An electron in a layer with image forces and an electric field: local-energy bounds

In effective atomic units, H = −½ d²/dz² − 0.25/z + ½z acts in the 1D continuum region 0 < z < 3, with ψ = 0 on both walls. The 1/z term is the attraction to an image charge. The electric force is 0.5, towards the left wall. Bound E, the lowest level, from both sides.

Bounds, including intermediate ones, are rounded outwards (lower ones down, upper ones up). Gaps and shortfalls come from the printed numbers.

The term ½z is at least 0. Removing the wall at z = 3 lowers every level, to the Coulomb level n = 1, so E ≥ −0.25²/(2·1²) = −0.03125. A share 0.24 of the kinetic energy holds −0.25/z above its level n = 1, −0.03125/0.24. The other 0.76 sees the empty cavity, whose lowest level exceeds 0.5483, so E ≥ 0.76·0.5483 − 0.03125/0.24 ≥ 0.2864. The tangent 0.25/z ≤ (3/32)/z² + 1/6 turns the empty cavity's Bessel order 1/2 into 1/4. That function's first positive zero exceeds 2.78, so E ≥ 2.78²/18 − 1/6 ≥ 0.2626.

Put z = 3x and write ψ = f(x). On 0 < x < 1,
  Hf = [−2x f″ − (3 − 54x²)f]/(36x).
The boundary conditions are f(0) = 0 and f(1) = 0. If f > 0 inside, E lies between the extremes of the local energy e = Hf/f (Barta). For e to stay finite, f needs f″(0) = −(3/2)f′(0) and f″(1) = 0.

For f = a₀ + a₁x + a₂x² + a₃x³ + a₄x⁴ that means a₀ = 0, 3a₁ + 4a₂ = 0, a₀ + a₁ + a₂ + a₃ + a₄ = 0 and a₂ + 3a₃ + 6a₄ = 0, so f = 4x − 3x² − 3x³ + 2x⁴ = x(1 − x)(4 + x − 2x²). Then e = (15 + 74x + 18x² − 36x³)/(48 + 12x − 24x²), which is least at x = 0 and greatest at x = 1, so 0.3125 ≤ E ≤ 71/36.

Degree 6 allows:
  f = x(1 − x)(8 + 2x − 21x² + 19x³ − 5x⁴) = 8x − 6x² − 23x³ + 40x⁴ − 24x⁵ + 5x⁶,
  f′ = 8 − 12x − 69x² + 160x³ − 120x⁴ + 30x⁵,
  f″ = −12 − 138x + 480x² − 480x³ + 150x⁴,
  36x·Hf = 294x² − 459x³ + 516x⁴ − 1470x⁵ + 2145x⁶ − 1296x⁷ + 270x⁸,
  e = (98 − 55x + 117x² − 373x³ + 342x⁴ − 90x⁵)/(96 + 24x − 252x² + 228x³ − 60x⁴).
Expand both polynomials in x^j(1 − x)^(5 − j):
j | numerator | denominator | ratio
0 | 98 | 96 | 1.021
1 | 435 | 504 | 0.863
2 | 877 | 804 | 1.091
3 | 628 | 576 | 1.090
4 | 217 | 216 | 1.005
5 | 39 | 36 | 1.083
The denominators are positive, so f has no other zero and e is a weighted mean of the ratios. Rows 1 and 2 prove 0.863 ≤ E ≤ 1.091. Subdivision sharpens that to 0.963 ≤ E ≤ 1.084, with e least near x = 0.17.

Degree 10 does better:
  f = x(1 − x)(40 + 10x − 104x² + 46x³ + 109x⁴ − 143x⁵ + 66x⁶ − 9x⁷ − x⁸) = 40x − 30x² − 114x³ + 150x⁴ + 63x⁵ − 252x⁶ + 209x⁷ − 75x⁸ + 8x⁹ + x¹⁰,
  f′ = 40 − 60x − 342x² + 600x³ + 315x⁴ − 1512x⁵ + 1463x⁶ − 600x⁷ + 72x⁸ + 10x⁹,
  f″ = −60 − 684x + 1800x² + 1260x³ − 7560x⁴ + 8778x⁵ − 4200x⁶ + 576x⁷ + 90x⁸,
  36x·Hf = 1458x² − 1098x³ − 4590x⁴ + 8775x⁵ − 8700x⁶ + 11175x⁷ − 14535x⁸ + 11082x⁹ − 4053x¹⁰ + 432x¹¹ + 54x¹²,
  e = (486 + 120x − 1410x² + 1515x³ − 1385x⁴ + 2340x⁵ − 2505x⁶ + 1189x⁷ − 162x⁸ − 18x⁹)/(480 + 120x − 1248x² + 552x³ + 1308x⁴ − 1716x⁵ + 792x⁶ − 108x⁷ − 12x⁸).
Expand both polynomials in x^j(1 − x)^(9 − j):
j | numerator | denominator | ratio
0 | 486 | 480 | 1.01250
1 | 4494 | 4440 | 1.01216
2 | 17046 | 16992 | 1.00318
3 | 35829 | 35496 | 1.00938
4 | 46051 | 45612 | 1.00962
5 | 38426 | 38304 | 1.00319
6 | 21499 | 21408 | 1.00425
7 | 7835 | 7764 | 1.00914
8 | 1690 | 1680 | 1.00595
9 | 170 | 168 | 1.01190
Rows 2 and 0, rounded outwards, prove 1.00317 ≤ E ≤ 1.01250. Subdivision sharpens that to 1.00623 ≤ E ≤ 1.01250, with e least near x = 0.66.

The next level is Δ ≈ 1.69 higher. Polynomials fitted to flatten e about a numerical solution's energy, checked exactly, give:
degree | lower | upper | gap/Δ | seconds
6 | 0.978 | 1.047 | 0.041 | 0.008
8 | 1.0031 | 1.0114 | 0.0049 | 0.01
10 | 1.00729 | 1.00774 | 2.7e-4 | 0.01
12 | 1.0075088 | 1.0075130 | 2.5e-6 | 0.02
15 | 1.007510868 | 1.007510882 | 8.3e-9 | 0.02

At E ≈ 1.008 the eigenfunction's series begins x − 0.75x² − 2.84x³ + 3.74x⁴ + 1.28x⁵, and f/40 begins x − 0.75x² − 2.85x³ + 3.75x⁴ + 1.58x⁵. The printed f of degree 10 has ⟨z⟩ ≈ 1.253, against 1.253 for the eigenfunction (both uncertified). Its bounds are 0.0037 Δ apart, while its mean energy is only 2.7e-7 Δ above E (from unrounded values). The comparison bounds fall short of the best upper bound by 0.61 Δ (free atom), 0.43 Δ (shared kinetic energy) and 0.44 Δ (inverse-square tangent).

The lowest level of H + gz is concave in g, with slope ⟨z⟩. Local-energy bounds put it above 1.020025 at g = 0.01, above 0.994964 at g = −0.01 and below 1.007511 at g = 0. The two chords give 1.2514 ≤ ⟨z⟩ ≤ 1.2547.